Choosing N-representability conditions beyond P, Q and G: 10 electrons in 8 orbitals of the molecule [AlH2][Cl]

The molecule AlClH₂ (SMILES [AlH2][Cl]). It lies in the yz plane. Bond lengths in Å: Al–H3, Al–H4 1.54. We keep 10 electrons in 8 localized RHF/def2-SVP orbitals, and freeze the other 22. Filled in the mean field: 1 = sp(Cl), 2 = σ(Al–H3), 3 = σ(Al–H4), 4 = px(Cl), 5 = py(Cl). Empty: 6 = px(Al), 7 = σ*(Al–H3), 8 = σ*(Al–H4).

H = Σ h_pq E_pq + ½ Σ (pq|rs)(E_pq E_rs − δ_qr E_ps), where E_pq = a_p†a_q + b_p†b_q, and a and b annihilate up and down electrons. Our bounds are for this finite model, defined by these rounded integrals, with h_pq = h_qp, (pq|rs) = (qp|rs) = (rs|pq) and all others zero. Repulsion integrals under 10 were replaced by their mean field. All energies are in millihartree.
h11 = −3850, h22 = −2589, h33 = −2589, h44 = −3486, h55 = −3504, h66 = −2336, h77 = −2141, h88 = −2141, h12 = 10, h13 = 10, h17 = 7, h18 = 7, h23 = −53, h25 = −8, h27 = −63, h28 = −49, h35 = 8, h37 = −49, h38 = −63, h46 = 218, h57 = 145, h58 = −145, h78 = 20
(11|11) = 635, (11|22) = 161, (11|33) = 161, (11|44) = 480, (11|55) = 487, (11|66) = 210, (11|77) = 193, (11|88) = 193, (22|22) = 561, (22|33) = 235, (22|44) = 184, (22|55) = 185, (22|66) = 279, (22|77) = 461, (22|88) = 253, (33|33) = 561, (33|44) = 184, (33|55) = 185, (33|66) = 279, (33|77) = 253, (33|88) = 461, (44|44) = 502, (44|55) = 452, (44|66) = 240, (44|77) = 214, (44|88) = 214, (55|55) = 512, (55|66) = 228, (55|77) = 218, (55|88) = 218, (66|66) = 308, (66|77) = 282, (66|88) = 282, (77|77) = 420, (77|88) = 265, (88|88) = 420
(14|14) = 69, (15|15) = 72, (26|26) = 20, (27|27) = 106, (28|28) = 12, (36|36) = 20, (37|37) = 12, (38|38) = 106, (45|45) = 27, (46|46) = 23, (57|57) = 11, (58|58) = 11, (67|67) = 26, (68|68) = 26, (78|78) = 16
(11|17) = 22, (11|18) = 22, (11|27) = 17, (11|38) = 17, (11|46) = −75, (11|57) = −50, (11|58) = 50, (11|78) = −22, (22|17) = −15, (22|25) = −12, (22|27) = −105, (22|28) = −16, (22|37) = 33, (22|38) = 26, (22|46) = 19, (22|57) = 22, (22|78) = 27, (33|18) = −15, (33|27) = 26, (33|28) = 33, (33|35) = 12, (33|37) = −16, (33|38) = −105, (33|46) = 19, (33|58) = −22, (33|78) = 27, (44|27) = 21, (44|38) = 21, (44|46) = −62, (44|57) = −33, (44|58) = 33, (44|78) = −21, (55|27) = 20, (55|38) = 20, (55|46) = −53, (55|57) = −41, (55|58) = 41, (55|78) = −26, (66|27) = 25, (66|38) = 25, (66|46) = 17, (66|78) = 10, (77|17) = −12, (77|27) = −78, (77|28) = −11, (77|37) = 23, (77|38) = 23, (77|46) = 15, (77|57) = 17, (77|78) = 17, (88|18) = −12, (88|27) = 23, (88|28) = 23, (88|37) = −11, (88|38) = −78, (88|46) = 15, (88|58) = −17, (88|78) = 17
(14|16) = −23, (15|17) = −16, (15|18) = 16, (26|36) = 10, (26|67) = 20, (26|68) = 12, (27|28) = 12, (36|67) = 12, (36|68) = 20, (37|38) = 12, (46|57) = 12, (46|58) = −12, (67|68) = 14

How cheaply can we bound the energy E of the lowest singlet to within 0.3? The variational 2-RDM (two-electron reduced density matrix) lower bound, or bootstrap, is a semidefinite program. Its unknowns are the one- and two-body moments (expectation values), and it minimizes ⟨H⟩ under conditions that the true state meets. The moments that it finds, the minimizer, need not be those of any state. They can be taken real, and averaged over spin rotations and the changes of orbitals' signs that leave H unchanged. We start with the sum rules ⟨N⟩ = 10, ⟨E_pq N⟩ = 10⟨E_pq⟩ and ⟨S²⟩ = 0, and with ⟨O†O⟩ ≥ 0 for every O that removes two electrons (the P condition), adds two (Q) or moves one (G). At each step we try further conditions, going on to larger ones, up to a limit, if none gains much. We shortlist them by their results, and from that list keep the cheapest that meets the target, or else the cheapest that gains at least three quarters as much as the best.

For orbital 1, say, α1 = a1†a1, β1 = b1†b1, α1′ = 1 − α1, n1 = E11, m1 = 2 − n1, S1 is its spin, and s1 and d1 project on single and double occupation. A configuration lists the number of electrons in each orbital. The upper bound comes from a truncated configuration-interaction (CI) trial state, here CISDT (up to three electrons moved from 22222000), at −18767.784. Its main configurations, with their weights rounded down, are 22222000 97.9%, 20222020 0.81%, 22022002 0.81%, 22202200 0.05%, 21122200 0.04%, 22211110 0.03%. We build several such states with the help of full CI, which is affordable here, and pick one with a small error. Full CI also guides the search, by showing how much is left to gain. Numbers are computed in floating point unless they are called proved. Proved bounds are rounded outwards. Unproved energies and gains can be off by 1 in their last digit, as we round them so that they add up. Working uses the printed numbers, an expectation value given without working uses the unrounded moments, and a 0 may be a small number rounded.

Step 1. P, Q and G give −18770.194, which leaves a gap of 2.410. We show a few of the moments, rounded, in units of 10⁻⁴. We mostly pick ones that differ a lot from the trial state's, or that a test below depends on.
moment | meaning | trial state | minimizer
d6 | px(Al) doubly occupied | 16 | 55
m2m3 | holes in σ(Al–H3) times holes in σ(Al–H4) | 7 | 184
m2n6 | holes in σ(Al–H3) times electrons in px(Al) | 21 | 201
m3n8 | holes in σ(Al–H4) times electrons in σ*(Al–H4) | 336 | 374
S5·S6 | spin correlation of py(Cl) and px(Al) | 0 | −12
E72² | a pair from σ(Al–H3) to σ*(Al–H3) | −1789 | −1868
E62E63 | electrons from σ(Al–H3) to px(Al) and from σ(Al–H4) to px(Al) | −287 | −817
Against the trial state, the minimizer changes the terms of H that move no electrons by +4.00. Among the others, it saves most on moving two electrons from σ(Al–H3) and σ(Al–H4) to px(Al) (−1.06), then a pair from σ(Al–H3) to σ*(Al–H3) (−0.83), then a pair from σ(Al–H4) to σ*(Al–H4) (−0.83).
With K = n6 + n7 + n8 electrons excited, ⟨K(K − 1)⟩/⟨K⟩ would be 1 for double excitations alone. It is 1.00 in the trial state and 2.43 in the minimizer, whose excitations come in larger bunches.

To find the numbered tests, we scan thousands of simple inequalities at the minimizer, and pick a few that it breaks, favouring short ones with a large estimated gain.

(1) The spin of px(Al) can't pair fully with px(Cl) and py(Cl) at once. They have spin j ≤ 1, and its product with a spin ½ is at least −(j + 1)/2. So S6·(S4 + S5) ≥ −s6.
⟨s6 + S4·S6 + S5·S6⟩ = 15 + (−8) + (−12) = −5, which is impossible. The trial state gives 2.3. Mixing in 5/7.3 ≈ 68% of the trial state would repair it, so alone it can close at most that much of the gap.

(2) X = α2′ + α8 − α3′ takes integer values, so X(X − 1) ≥ 0.
⟨½X(X − 1)⟩ = ⟨α3′ − α2′α3′ + α2′α8 − α3′α8⟩ = 104 − 47 + 30 − 93 = −6, which is impossible. The trial state gives 10.5. So alone it can close at most 6/16.5 ≈ 36% of the gap.

Erdahl's T1 condition is ⟨O†O + OO†⟩ ≥ 0 for any sum O of products of three annihilators. The three-body terms cancel.
(3) This tests the amplitude for moving a pair from σ(Al–H3) to σ*(Al–H3) with the T1 operators u = a2b2a6, v = a3b3a6 and w = a6a7b7, writing (u,v) for ⟨u†v + vu†⟩.
(u,u) = ⟨α2β2α6 + α2′β2′α6′⟩ = ⟨α6 + α2′β2′ − α2′α6 − β2′α6⟩ = 62 + 100 − 49 − 51 = 62
(v,v) = ⟨α3β3α6 + α3′β3′α6′⟩ = ⟨α6 + α3′β3′ − α3′α6 − β3′α6⟩ = 62 + 100 − 49 − 51 = 62
(w,w) = ⟨α6α7β7 + α6′α7′β7′⟩ = ⟨1 − α6 − α7 − β7 + α6α7 + α6β7 + α7β7⟩ = 10000 − 62 − 97 − 97 + 41 + 40 + 91 = 9916
(u,v) = ⟨a3†b3†b2a2⟩ = 31
(u,w) = ⟨a7†b7†b2a2⟩ = −934
(v,w) = ⟨a7†b7†b3a3⟩ = −107
For O = 11u − 3v + w, (O,O) = 121(62) + 9(62) + 9916 − 66(31) + 22(−934) − 6(−107) = −3976, which is impossible. The trial state gives 2245.

T2 is like T1, but for products of a creator followed by two annihilators. Braces limit O to some orbitals. Three sets in braces give the orbitals for each of O's three factors. Doublet or quartet limits O to that spin. We can ask that a few orbitals have a positive reduced density matrix, with only the electron numbers and spins that the other orbitals can complete. Its higher moments are new unknowns, shared with any other condition on those orbitals.
A condition's cost is its number of Lagrange multipliers: one for an equation or inequality, and r(r + 1)/2 for each spin block with r rows, which makes 6304 for P, Q and G. Its least eigenvalue is that of its matrix at the current minimizer, in the moments' units, with a row for each distinct product of operators. Its gain is the rise in the bound when we add it and solve again. A density matrix has a row for each allowed state. Higher moments are chosen to make the least eigenvalue as large as possible, even where kept conditions share them.
To search for good orbitals for a type of condition, we estimate the gains of many choices, solve with up to three of the most promising, and list the best. Other candidates may just take the orbitals of a numbered test. In all we solve with 14 conditions, and list 10.
condition | cost | least eigenvalue | gain
(2) alone | 1 | – | 0.020
(1) alone | 1 | – | 0.017
T1 on {6}{2,3,7}{2,3,7} | 51 | −31 | 0.113
density matrix of {4,5,6} | 105 | −0.22 | 0.055
density matrix of {2,3,6} | 105 | −4.9 | 0.744
density matrix of {2,3,8} | 105 | −3.3 | 0.737
T1 on {2,3,7,8} | 220 | −26 | 0.432
quartet T2 on {2,3,6}†{3,6}{2,6,7,8} | 231 | −31 | 0.747
quartet T2 on {2,3,7,8} | 300 | −25 | 0.932
T2 on {2,3,6}†{3,6}{2,6,8} | 681 | −47 | 0.720
We keep the density matrix of {2,3,6}, and the gap falls to 1.666.

Step 2.
moment | meaning | trial state | minimizer
n6 | electrons in px(Al) | 42 | 109
m2m3 | holes in σ(Al–H3) times holes in σ(Al–H4) | 7 | 153
m2n8 | holes in σ(Al–H3) times electrons in σ*(Al–H4) | 11 | 103
m3n7 | holes in σ(Al–H4) times electrons in σ*(Al–H3) | 11 | 103
E72² | a pair from σ(Al–H3) to σ*(Al–H3) | −1789 | −1855
⟨K(K − 1)⟩/⟨K⟩ is 2.06, against 1.00 in the trial state.

(4) This tests the amplitude for moving an electron from σ*(Al–H3) to σ*(Al–H4) with the T1 operators u = a2a3a7, v = a2a3a8 and w = a2a7a8.
(u,u) = ⟨α2α3α7 + α2′α3′α7′⟩ = ⟨α7 + α2′α3′ − α2′α7 − α3′α7⟩ = 96 + 36 − 92 − 26 = 14
(v,v) = ⟨α2α3α8 + α2′α3′α8′⟩ = ⟨α8 + α2′α3′ − α2′α8 − α3′α8⟩ = 96 + 36 − 26 − 92 = 14
(w,w) = ⟨α2α7α8 + α2′α7′α8′⟩ = ⟨α2′ − α2′α7 − α2′α8 + α7α8⟩ = 104 − 92 − 26 + 15 = 1
(u,v) = ⟨a8†a7 − a8†a7α2′ − a8†a7α3′⟩ = 24 − 20 − 20 = −16
(u,w) = ⟨a8†a3α2′ − a8†a3α7⟩ = −1 − 0 = −1
(v,w) = ⟨−a7†a3α2′ + a7†a3α8⟩ = −7 + (−2) = −9
For O = u + v + w, (O,O) = 14 + 14 + 1 + 2(−16) + 2(−1) + 2(−9) = −23, which is impossible. The trial state gives 4.2. So alone it can close at most 23/27.2 ≈ 85% of the gap.

T2′ extends T2 by letting each of its two squares add its own single annihilators, on any of the same orbitals, to O.
We solve with 11 conditions, and list 6.
condition | cost | least eigenvalue | gain
(4) alone | 1 | – | 0.033
T2 on {2,3}†{2,3}{2,7} | 126 | −13 | 0.124
T1 on {2,3,7,8} | 220 | −22 | 0.179
T2′ on {2,3}†{2,7}{3,7} | 231 | −14 | 0.128
quartet T2 on {2,3,7,8} | 300 | −20 | 0.516
quartet T2 on {2,3,5,7,8}†{2,7,8}{3,7,8} | 465 | −21 | 0.538
We keep quartet T2 on {2,3,7,8}, and the gap falls to 1.150.

Step 3.
moment | meaning | trial state | minimizer
n6 | electrons in px(Al) | 42 | 92
m2n6 | holes in σ(Al–H3) times electrons in px(Al) | 21 | 109
m3n6 | holes in σ(Al–H4) times electrons in px(Al) | 21 | 109
E72² | a pair from σ(Al–H3) to σ*(Al–H3) | −1789 | −1842
E83² | a pair from σ(Al–H4) to σ*(Al–H4) | −1789 | −1842
⟨K(K − 1)⟩/⟨K⟩ is 1.77, against 1.00 in the trial state.

(5) This tests the amplitude for moving an electron from σ(Al–H4) to σ*(Al–H3) with the T1 operators u = a2a3b6, v = a2a6b7, w = a3a6b8 and x = a2b6a7.
(u,u) = ⟨α2α3β6 + α2′α3′β6′⟩ = ⟨β6 + α2′α3′ − α2′β6 − α3′β6⟩ = 46 + 9 − 27 − 27 = 1
(v,v) = ⟨α2α6β7 + α2′α6′β7′⟩ = ⟨α2′ − α2′α6 − α2′β7 + α6β7⟩ = 99 − 27 − 90 + 20 = 2
(w,w) = ⟨α3α6β8 + α3′α6′β8′⟩ = ⟨α3′ − α3′α6 − α3′β8 + α6β8⟩ = 99 − 27 − 90 + 20 = 2
(x,x) = ⟨α2β6α7 + α2′β6′α7′⟩ = ⟨α2′ − α2′β6 − α2′α7 + β6α7⟩ = 99 − 27 − 90 + 20 = 2
(u,v) = ⟨a6†b7†b6a3⟩ = −4
(u,w) = ⟨−a6†b8†b6a2⟩ = 4
(u,x) = ⟨a7†a3α2′ − a7†a3β6⟩ = 2 − 3 = −1
(v,w) = ⟨a3†b8†b7a2⟩ = 2
(v,x) = ⟨−a6†b7†b6a7⟩ = 0
(w,x) = 0
For O = 4u + 3v − 3w + x, (O,O) = 16(1) + 9(2) + 9(2) + 2 + 24(−4) − 24(4) + 8(−1) − 18(2) + 6(0) − 6(0) = −182, which is impossible. The trial state gives 207.

We solve with 18 conditions, and list 10.
condition | cost | least eigenvalue | gain
(5) with any coefficients | 10 | −5.7 | 0.031
T1 on {2,5,7,8} | 220 | −8.0 | 0.054
quartet T2 on {2,5,7,8} | 300 | −11 | 0.151
quartet T2 on {2,3,6}†{2,6,7,8}{3,6,7,8} | 465 | −3.8 | 0.100
quartet T2 on {2,3,5,7,8}†{2,7,8}{3,7,8} | 465 | −5.5 | 0.022
T1 on {2,3}{2,5,6}{2,6,7,8} | 735 | −10 | 0.204
T2′ on {2,3,6,8}†{3,8}{6,8} | 744 | −18 | 0.071
T1 on {2,3,6,7,8} | 875 | −14 | 0.203
T2 on {2,3,6}†{2,6,8}{3,6,7} | 1626 | −10 | 0.109
T1 on {3,5,6}{2,3,7,8}{2,3,6,7,8} | 1786 | −14 | 0.387
The last addition has cut the gain of quartet T2 on {2,3,5,7,8}†{2,7,8}{3,7,8} from 0.538 to 0.022. We keep T1 on {3,5,6}{2,3,7,8}{2,3,6,7,8}, and the gap falls to 0.763.

Step 4.
moment | meaning | trial state | minimizer
n6 | electrons in px(Al) | 42 | 61
n6n7 | electrons in px(Al) times electrons in σ*(Al–H3) | 5 | 36
n6n8 | electrons in px(Al) times electrons in σ*(Al–H4) | 5 | 37
E72² | a pair from σ(Al–H3) to σ*(Al–H3) | −1789 | −1837
E83² | a pair from σ(Al–H4) to σ*(Al–H4) | −1789 | −1837
Against the trial state, the minimizer changes the terms of H that move no electrons by +1.86. Among the others, it saves most on moving a pair from σ(Al–H3) to σ*(Al–H3) (−0.51), then a pair from σ(Al–H4) to σ*(Al–H4) (−0.51), then two electrons from px(Cl) and py(Cl) to px(Al) and σ*(Al–H4) (−0.23).
⟨K(K − 1)⟩/⟨K⟩ is 1.41, against 1.00 in the trial state.

We solve with 17 conditions, and list 9.
condition | cost | least eigenvalue | gain
T1 on {2,5,7,8} | 220 | −0.32 | 0.001
quartet T2 on {2,5,7,8} | 300 | −4.0 | 0.068
T1 on {4,6}{2,3,4}{6,7,8} | 543 | −1.4 | 0.002
density matrix of {2,5,7,8} | 902 | −0.17 | 0.143
density matrices of {2,5,7,8} and {3,5,7,8} | 1804 | −0.19 | 0.189
quartet T2 on {2,5,7,8}†{2,5,6,7,8}{4,5,6,7,8} | 1830 | −4.0 | 0.071
T1 on {2,3,5,6,7,8} | 2695 | −2.5 | 0.066
quartet T2 on {2,3,4,6,7,8}†{2,4,5,7,8}{3,4,5,7,8} | 4095 | −3.5 | 0.103
quartet T2 on {2,3,5,6,7,8} | 4095 | −4.3 | 0.156
We keep the density matrix of {2,5,7,8}, and the gap falls to 0.620.

Step 5.
moment | meaning | trial state | minimizer
m3n6 | holes in σ(Al–H4) times electrons in px(Al) | 21 | 50
n6n7 | electrons in px(Al) times electrons in σ*(Al–H3) | 5 | 29
n6n8 | electrons in px(Al) times electrons in σ*(Al–H4) | 5 | 31
E72² | a pair from σ(Al–H3) to σ*(Al–H3) | −1789 | −1834
E83² | a pair from σ(Al–H4) to σ*(Al–H4) | −1789 | −1833
⟨K(K − 1)⟩/⟨K⟩ is 1.28, against 1.00 in the trial state.

We solve with 6 conditions, and list 3.
condition | cost | least eigenvalue | gain
T1 on {2,3,6,7,8} | 875 | −0.72 | 0.008
density matrix of {2,3,7,8} | 902 | −0.07 | 0.156
T2′ on {4,5,6}†{4,6}{2,7,8} | 1347 | −2.4 | 0.009
We keep the density matrix of {2,3,7,8}, and the gap falls to 0.464.

Step 6. The unit is now 10⁻⁵.
moment | meaning | trial state | minimizer
m2m4 | holes in σ(Al–H3) times holes in px(Cl) | 1 | 212
m3m4 | holes in σ(Al–H4) times holes in px(Cl) | 1 | 196
n6n8 | electrons in px(Al) times electrons in σ*(Al–H4) | 45 | 282
E72² | a pair from σ(Al–H3) to σ*(Al–H3) | −17888 | −18288
E83² | a pair from σ(Al–H4) to σ*(Al–H4) | −17888 | −18289
⟨K(K − 1)⟩/⟨K⟩ is 1.22, against 1.00 in the trial state.

We solve with 13 conditions, and list 10.
condition | cost | least eigenvalue | gain
T2′ on {4,5,6}†{4,6}{2,7,8} | 1347 | −26 | 0.013
T1 on {2,3,4,6,7,8} | 2695 | −49 | 0.044
T1 on {4,6}{2,3,6,7,8}{2,3,4,5,7,8} | 2740 | −50 | 0.068
T2 on {2,3,6,7,8}†{6,7}{2,3,5,6} | 3480 | −24 | 0.032
quartet T2 on {2,3,4,6,7,8} | 4095 | −57 | 0.063
T1 on {2,3,4,5,6,7,8} | 6958 | −51 | 0.083
all of T1 | 15792 | −51 | 0.087
T2 on {2,3,6,7,8}†{2,3,5,6,7,8}{2,3,5,6,7,8} | 19140 | −48 | 0.068
quartet T2 | 25200 | −62 | 0.120
T2′ on {1,2,3,5,6,7,8} | 74781 | −104 | 0.181
We keep T2′ on {1,2,3,5,6,7,8}, and the gap falls to 0.283.

These six additions cost 78776, and meet the target. Leaving out each addition in turn would lose 0.000, 0.000, 0.000, 0.010, 0.011 and 0.181. So T1 on {3,5,6}{2,3,7,8}{2,3,6,7,8}, the costliest that the target can spare, could now be dropped, which would save 1786 and leave a gap of 0.283. For comparison, P, Q and G would leave 0.738 with all of T1 at a cost of 15792, or 0.240 with all of T2′ at a cost of 164856.

For the conditions that we kept, the Lagrange multipliers write H as a constant plus terms with nonnegative expectation values (a sum-of-squares certificate, too long to print). Rounding them and the trial state, checking in exact arithmetic and rounding the result outwards proves −18768.068 ≤ E ≤ −18767.784.
Evaluating the certificate in the trial state shows where the remaining gap is, rounded so as to add up: 0.029 in P, 0.023 in Q, 0.026 in G, 0.008 in the density matrix of {2,5,7,8}, 0.012 in the density matrix of {2,3,7,8} and 0.185 in T2′ on {1,2,3,5,6,7,8}. The other conditions have under 0.001 each. Full CI gives −18768.004, so 0.220 of the gap is the trial state's own error.